Finite-size gap criteria for a 4-state chain with a matrix-product ground state

On an infinite chain with the states |0⟩, |1⟩, |2⟩, |3⟩, Ω has amplitudes ⋯A(s₁)A(s₂)⋯, where
A(0) = [[1,1], [1,1]]
A(1) = [[1,0], [1,1]]
A(2) = [[1,−1], [0,−1]]
A(3) = [[0,1], [1,1]]
In H = Σhᵢ, each h projects 2 adjacent sites on the kernel of their density matrix in Ω. Bound the bulk gap Δ.

All bounds are rounded outwards (lower ones down, upper ones up). The percentage width comes from the printed bounds, as does the percentage after “at least”, which is rounded down.

The entries of A(s₁)A(s₂) give the 2-site states that occur in Ω:
(1,1): 2|00⟩ + 2|01⟩ + |02⟩ + |03⟩ + |10⟩ + |11⟩ + |12⟩ + |22⟩ − |23⟩ + |30⟩ + |31⟩ + |33⟩
(1,2): 2|00⟩ + |01⟩ − 2|02⟩ + 2|03⟩ + |10⟩ − |12⟩ + |13⟩ − |21⟩ + |30⟩ + |31⟩ − |32⟩ + |33⟩
(2,1): 2|00⟩ + 2|01⟩ + |02⟩ + |03⟩ + 2|10⟩ + 2|11⟩ + |12⟩ + |13⟩ − |20⟩ − |21⟩ − |23⟩ + 2|30⟩ + 2|31⟩ + |32⟩ + |33⟩
(2,2): 2|00⟩ + |01⟩ − 2|02⟩ + 2|03⟩ + 2|10⟩ + |11⟩ − 2|12⟩ + 2|13⟩ − |20⟩ − |21⟩ + |22⟩ − |23⟩ + 2|30⟩ + |31⟩ − 2|32⟩ + 2|33⟩
They span 4 of 16 dimensions. Products of length 1 span all 2×2 matrices and 2 sites have exactly 4 zero-energy states. So on any longer stretch those differ only by their end indices, and Ω is the infinite chain's only one. The range of h is the orthogonal complement, spanned by these vectors:
|10⟩ − |30⟩
|10⟩ + |21⟩ + |23⟩
|21⟩ − |22⟩ + |33⟩
|00⟩ − |01⟩ − |10⟩ + |11⟩
|00⟩ − |03⟩ − |10⟩ + |13⟩
|01⟩ − |12⟩ − |31⟩ + |32⟩
|02⟩ − |12⟩ + |20⟩ − |21⟩
|03⟩ + |11⟩ − |31⟩ − |33⟩
|10⟩ − |11⟩ − |13⟩ − |20⟩
|10⟩ − |11⟩ − |23⟩ − |33⟩
|10⟩ − |13⟩ − |21⟩ − |31⟩
|11⟩ − |13⟩ − |22⟩ − |32⟩

H² is H plus anticommutators, and only those of overlapping terms can be negative. Projectors obey {h₁,h₂} ≥ −c(h₁ + h₂), where c² is the largest eigenvalue x < 1 of h₁h₂. Its distinct blocks with such an x above 0:
On the 64 states connected to |000⟩ h₁ and h₂ have ranks 48 and 48; x = 0.762
So c ≤ 0.873: H² ≥ (1 − 2c)H has coefficient −0.746 and fails.

Finite-size criteria. Let εₘ be the least nonzero level of m consecutive terms. Here ε₄ ≥ 0.1309, so for weights wⱼ the translates of (Σwⱼhⱼ)² sum to at least ε₄(Σwⱼ)²H/4, by Cauchy–Schwarz. That sum counts the products of terms n apart with weight qₙ = Σwⱼwⱼ₊ₙ. Compared with q₁H², it lacks only products of commuting terms, which are ≥ 0, and h² = h bounds its excess.
Knabe's flat weights: w = (1, 1, 1, 1), q = (4, 3, 2, 1), so 3H² + H ≥ (4²/4)·0.1309H, which is empty unless ε₄ > 1/4.
Gosset and Mozgunov's j(m + 1 − j): w = (2, 3, 3, 2), q = (26, 21, 12, 4), so 21H² + 5H ≥ (10²/4)·0.1309H, which is empty unless ε₄ > 1/5.

The transfer map E(X) = ΣA(s)XA(s)ᵀ is [[3,0,0,3], [2,1,2,3], [2,2,1,3], [3,3,3,4]] on X₁₁,X₁₂,X₂₁,X₂₂. From (x + 1)(x³ − 10x² + 6x + 9) = 0 its top eigenvalue is λ = 9.246, with left eigenvector L = [[1,0.6096], [0.6096,1.269]] and right R = [[1,1.320], [1.320,2.082]]. The next in modulus is 1.43, so the correlation length is 0.536.

One site has density matrix [[0.411,0.298,−0.167,0.334], [0.298,0.228,−0.126,0.249], [−0.167,−0.126,0.083,−0.144], [0.334,0.249,−0.144,0.278]]. A single mode Σₓe^(ikx)(Oₓ − ⟨O⟩)Ω is orthogonal to Ω, so Δ is at most its energy f/S, where f and S are the Fourier sums over all x of ⟨O₀†HOₓ⟩ and of the connected Cₓ = ⟨O₀†Oₓ⟩. Cₓ and S come from unrounded values. The 9 best distinct bounds from the |s⟩⟨t|, with k the best multiple of π/2 or π/3 for each O:
O | ⟨O⟩ | C₀, C₁, C₂ | f | k | S | Δ ≤
|0⟩⟨0| | 0.411 | 0.242, 0.00885, −0.000682 | 0.303 + 0.0329 cos k | π | 0.223 | 1.22
|0⟩⟨1| | 0.298 | 0.139, 0.00715, −0.00115 | 0.171 + 0.0440 cos k | π | 0.123 | 1.04
|0⟩⟨2| | −0.167 | 0.0546, −0.00929, 0.00227 | 0.06797 − 0.007379 cos k | π | 0.07784 | 0.968
|0⟩⟨3| | 0.334 | 0.166, −0.00260, 0.000672 | 0.206 + 0.0218 cos k | π | 0.173 | 1.07
|1⟩⟨2| | −0.126 | 0.0668, 0.00391, −0.000129 | 0.0889 + 0.0122 cos k | π | 0.0587 | 1.31
|2⟩⟨0| | −0.167 | 0.383, −0.00929, 0.00227 | 0.3839 + 0.009576 cos k | π | 0.4063 | 0.922
|2⟩⟨1| | −0.126 | 0.213, 0.00391, −0.000129 | 0.2172 + 0.01865 cos k | π | 0.2045 | 0.971
|2⟩⟨2| | 0.0826 | 0.0758, 0.00487, −0.000353 | 0.0838 + 0.0106 cos k | π/2 | 0.0765 | 1.10
|2⟩⟨3| | −0.144 | 0.257, 0.00163, 0.000157 | 0.2646 + 0.01833 cos k | π | 0.2541 | 0.970
Optimizing a plane wave of one tensor B that replaces the A's on 1, 2, 3, 4 sites (12, 48, 192, 768 parameters, 3 s) gives Δ ≤ 0.471, 0.457, 0.455, 0.454 at k = 0.

The lower bounds from each length follow, but no length makes a finite-size criterion positive. A semidefinite program also finds a γ for which H² − γH splits into positive m-term pieces and positive distant products, so Δ ≥ γ.
m | largest matrix | εₘ ≥ | unknowns in the program | γ | seconds
2 | 64 | 0.1271 | 78 | 0.168 | 0.04
3 | 256 | 0.1310 | 1830 | 0.336 | 4
4 | 1024 | 0.1309 | – | not run | 1

So 0.336 ≤ Δ ≤ 0.454, a width of 26% of the upper bound. The level ε₄ ≤ 0.1310, with ≈0, 1, 50, 49% of its energy on successive terms, lies at least 61% below Δ: the ends put it inside the bulk gap.

Multiplying A(1) by t and rebuilding h gives these brackets, from γ on 3 terms and B on 3 sites:
t | correlation length | Δ
1/3 | 0.740 | 0.104 to 0.122
1/2 | 0.680 | 0.160 to 0.190
1 | 0.536 | 0.336 to 0.455
2 | 0.578 | 0.236 to 0.250
3 | 0.818 | 0.0450 to 0.0669